A random-field ferromagnet on the kagome lattice, repeating every 27 sites

The infinite kagome lattice consists of the integer points (x, y) with x and y not both even, with metric R² = x² + xy + y². Spins σ = ±1 have H = −Σ J σσ′ − Σ η σ, with bonds on the pairs at R² = 1. The couplings have periods (6,0) and (0,6). A cell's sites are a (1,0), b (3,0), c (5,0), d (0,1), e (1,1), f (2,1), g (3,1), h (4,1), i (5,1), j (1,2), k (3,2), l (5,2), m (0,3), n (1,3), o (2,3), p (3,3), q (4,3), r (5,3), s (1,4), t (3,4), u (5,4), v (0,5), w (1,5), x (2,5), y (3,5), z (4,5), A (5,5). Two letters name a bond, which may cross into the next cell. Unless listed, J = 1 and η = 0.

Sample 1: η = −1 on d; η = 1 on j, q, x; η = −2 on k, n, y; η = 2 on c, e, h; η = 3 on g, l, u; η = −4 on t; η = 4 on m, p.
Sample 2: η = −1 on b, k, w; η = 1 on j, m, u; η = 2 on g, r, v; η = −3 on o; η = 3 on l, s; η = −4 on c, A; η = 4 on n, x, y.
Sample 3: η = −1 on u; η = 1 on f, r, x, A; η = −2 on e, h; η = 2 on n, s; η = 3 on d, i, v; η = −4 on j, m, w, z; η = 4 on c, l, y.
Sample 4: η = −1 on i, A; η = 1 on b, n, r; η = 2 on s, t; η = −3 on f; η = 3 on y; η = −4 on q; η = 4 on j, w.

Bound each sample's ground-state energy per cell, E₀, over all configurations of the infinite lattice.

Per cell, E = −S + 2W, where S is the sum of the strengths |J| and |η|, and W is that sum over the broken (positive) terms. A path of bonds between opposite fields, written [a…b], must break a bond or an end's field. If such paths are weighted so that those through each term add to at most its strength, their total weight is at most W. Those tried here repeat no letter and have at most 6 terms.

Sample 1 has S = 91. Its shortest candidates have 3 terms ([de], [dl], [gk], [hk], [jn], [kp], [mn], [pt], [qt], [tx], [xy]), and the best weights give W ≥ 8. Breaking jn, mn, pt, qt, d, k, x in every cell (a single letter is a field) would pay for these, but gives [gby] no break. Allowing up to 4, 5 terms (37, 102 candidates) gives 10, 11.
The certificate puts weight 1 on [dl], [gk], [hk], [jn], [mn], [pt], [qt], [gby], [tyx], [uzy], [eaxt]. So E₀ ≥ −91 + 2·11 = −69.
Setting σ = +1 on the whole cell breaks d, k, n, t, y, so W = 11 and E₀ = −69. The shortest paths proved 73% of W.

Sample 2 has S = 95. Its shortest candidates have 3 terms ([bg], [by], [cv], [gk], [no], [os], [sw], [uA], [vA], [vw], [wx]), and the best weights give W ≥ 8. Breaking cv, gk, no, os, uA, vA, b, w in every cell would pay for these, but gives [chg] no break. Allowing up to 4, 5 terms (41, 122 candidates) gives 11, 12.
The certificate puts weight 1 on [by], [cv], [gk], [no], [os], [uA], [vA], [wx], [chg], [cil], [yzA], [opqr]. So E₀ ≥ −95 + 2·12 = −71.
Setting σ = −1 only on c, A breaks ch, ci, cv, uA, vA, zA, b, k, o, w, so W = 12 and E₀ = −71. The shortest paths proved 67% of W.

Sample 3 has S = 104. Its shortest candidates have 3 terms ([ch], [de], [ef], [fj], [hi], [jn], [mn], [mr], [ru], [sw], [uA], [vw], [wx], [yz], [zA]), and the best weights give W ≥ 12. Breaking ch, de, hi, jn, mn, sw, vw, wx, yz, f, r, A in every cell would pay for these, but gives [cAz] no break. Allowing up to 4, 5, 6 terms (61, 166, 423 candidates) gives 17, 17, 18.
The certificate puts weight 1 on [fj], [hi], [jn], [mn], [ru], [sw], [vw], [wx], [yz], [zA], [dae], [dej], [lrm], [ybz], [cAuz], [hkos], [waxy], [chgfe]. So E₀ ≥ −104 + 2·18 = −68.
Setting σ = −1 only on a, e, j, m, u, w, z breaks ad, ax, bz, de, ef, fj, jn, mn, mr, ru, sw, uA, vw, wx, yz, zA, h, so W = 18 and E₀ = −68. The shortest paths proved 67% of W.

Sample 4 has S = 81. Its shortest candidates have 3 terms ([bf], [fj], [qr], [qt]), and the best weights give W ≥ 4. Breaking bf, fj, qr, qt in every cell would pay for these, but gives [bgf] no break. Allowing up to 4, 5 terms (17, 55 candidates) gives 7, 9.
The certificate puts weight 1 on [bf], [fj], [qt], [fej], [qlr], [qpt], [yzA], [idaw], [nmrq]. So E₀ ≥ −81 + 2·9 = −63.
Setting σ = +1 on the whole cell breaks f, i, q, A, so W = 9 and E₀ = −63. The shortest paths proved 44% of W.

All this took 0.2 s, with the cell's paths already listed.